Ground-state bootstrap of a Kerr oscillator with one- and two-photon driving

A bosonic mode a has, with no cut-off on the number of quanta,
  H = a†²a² + 0.25(a† + a) + (a†² + a²) − 0.1(a†³a + a†a³).
Bound its lowest eigenvalue E₀ on both sides.

Bounds, including derived ones, are rounded outwards (lower ones down, upper ones up). Widths and growth factors come from the printed numbers.

Means are taken in a ground state, averaged over complex conjugation, so they are real. The equation of motion is
  [a, H] = −0.3a†²a + 2a†a² − 0.1a³ + 2a† + 0.25
For y(m, n) = ⟨a†ᵐaⁿ⟩, stationarity is the recursion
  −0.1(m − 3n) y(m + 2, n) + 2(m − n) y(m + 1, n + 1) − 0.1(3m − n) y(m, n + 2) + 0.1n(3n − 23) y(m + 1, n − 1) + (m − n)(m + n − 1) y(m, n) − 0.1m(3m − 23) y(m − 1, n + 1) − 0.25n y(m, n − 1) + 0.25m y(m − 1, n) + 0.1n(n − 1)(n − 12) y(m, n − 2) − 0.1m(m − 1)(m − 12) y(m − 2, n) = 0
Some of its first cases, as ⟨[O, H]⟩ = 0, are
  O = a: −0.1⟨a³⟩ + 1.7⟨a†a²⟩ + 2⟨a⟩ + 0.25 = 0
  O = a²: −0.2⟨a⁴⟩ + 4⟨a†a³⟩ − 0.6⟨a†²a²⟩ + 2⟨a²⟩ + 3.4⟨a†a⟩ + 0.5⟨a⟩ + 2 = 0
  O = a†a²: 0.1⟨a†a⁴⟩ + 1.5⟨a†²a³⟩ − 2⟨a³⟩ + 5.4⟨a†a²⟩ − 0.25⟨a²⟩ + 0.5⟨a†a⟩ + 2⟨a⟩ = 0
  O = a³: −0.3⟨a⁵⟩ + 6⟨a†a⁴⟩ − 0.9⟨a†²a³⟩ + 6⟨a³⟩ + 4.2⟨a†a²⟩ + 0.75⟨a²⟩ + 5.4⟨a⟩ = 0
No operator lowers the ground energy, so ⟨O†[H, O]⟩ ≥ 0:
  O = a: 0.4⟨a†a³⟩ − 2⟨a†²a²⟩ − 2⟨a²⟩ − 0.25⟨a⟩ ≥ 0
  O = a†: −0.4⟨a†a³⟩ + 2⟨a†²a²⟩ + 1.4⟨a²⟩ + 4⟨a†a⟩ + 0.25⟨a⟩ ≥ 0
  O = a†a: 0.4⟨a†a³⟩ − 4⟨a²⟩ − 0.25⟨a⟩ ≥ 0
  O = a²: 0.8⟨a†²a⁴⟩ − 4⟨a†³a³⟩ − 3.4⟨a†a³⟩ − 2⟨a†²a²⟩ − 0.5⟨a†a²⟩ − 2⟨a²⟩ ≥ 0
  O = a†²: −0.8⟨a†²a⁴⟩ + 4⟨a†³a³⟩ − 0.6⟨a†a³⟩ + 26⟨a†²a²⟩ + 0.5⟨a†a²⟩ + 5.2⟨a²⟩ + 32⟨a†a⟩ + ⟨a⟩ + 4 ≥ 0

For a short certificate, H equals −0.982 + v†Gv, where the positive pivots of G's Gaussian elimination show that it is a sum of squares:
  v = (a², a†a, a, a†, 1), G = [0.9613, −0.1, 0.12, 0, 0.903; −0.1, 0.0387, −0.0811, −0.0389, −0.14; 0.12, −0.0811, 0.1862, 0.097, 0.225; 0, −0.0389, 0.097, 0.0551, 0.0639; 0.903, −0.14, 0.225, 0.0639, 0.9269], pivots ≈ 0.96, 0.028, 0.0048, 1.5×10⁻⁴, 0.0032
So E₀ ≥ −0.982.

By themselves, squares O†O with O above degree 2 add nothing, since their leading terms can't cancel. They count in the rows that impose both ⟨O†O⟩ ≥ 0 and ⟨O†[H, O]⟩ ≥ 0. The table has the least and greatest ⟨H⟩ that the constraints allow, for all O up to a degree, from exactly checked semidefinite duals. The width between them is relative to 0.0856, the best upper bound's gain over the best coherent state, whose energy is about −0.8504.

constraints | free moments | lower | upper | width | seconds
squares only | 8 | −0.9639 | none | — | 0.01
both, degree 2 | 9 | −0.9639 | −0.5920 | 4.3 | 0.03
both, degree 3 | 12 | −0.93628 | −0.8691 | 0.78 | 0.05
both, degree 4 | 15 | −0.9359584493 | −0.9260 | 0.12 | 0.09
both, degree 5 | 18 | −0.9359584487 | −0.9359584486 | 1.2×10⁻⁹ | 0.2

A trial state with 70 oscillator states gives E₀ ≤ −0.9359584486. With constraints left out at degree 4, each bound's distance from the opposite end of the best interval, [−0.9359584487, −0.9359584486], grows by the factor in brackets:

restriction | lower | upper
O above degree 2 only annihilates | −0.9573 (×3.0×10⁷) | −0.7140 (×22)
O above degree 2 has at most one creation operator | −0.9396 (×5.2×10⁶) | −0.8693 (×6.7)
⟨O†[H, O]⟩ ≥ 0 only to degree 3, stationarity kept | −0.935958462 (×19) | −0.9027 (×3.3)
⟨O†O⟩ only to degree 3 | −0.936036 (×1.1×10⁵) | −0.8779 (×5.8)

With ⟨H⟩ at most the trial state's energy, the constraints bound other means, beside uncertified values.

mean of | certified at degree 4 | an optimum with squares only
a†a | [0.70878, 0.70879] | 0.65
a†²a² | [0.64555, 0.64556] | 0.72
a† + a | [−0.38029, −0.38028] | −0.41
a†² + a² | [−1.59750, −1.59749] | −1.68

The best coherent state, rounded to a = −0.1 + 0.9i, gives E₀ ≤ −0.8464. On the Fock states |0⟩, |1⟩, |2⟩, |3⟩, |4⟩,
  H = [0, 0.25, √2, 0, 0; 0.25, 0, 0.25√2, 0.9√6, 0; √2, 0.25√2, 2, 0.25√3, 1.6√3; 0, 0.9√6, 0.25√3, 6, 0.5; 0, 0, 1.6√3, 0.5, 12],
and the vector (1, −0.52, −0.56, 0.19, 0.11) gives E₀ ≤ −0.917. The ratio ⟨a†²a²⟩/⟨a†a⟩² is in [1.2849, 1.2851], so the quanta are bunched. The variance of a + a† is in [0.6754, 0.6755], below the vacuum's 1.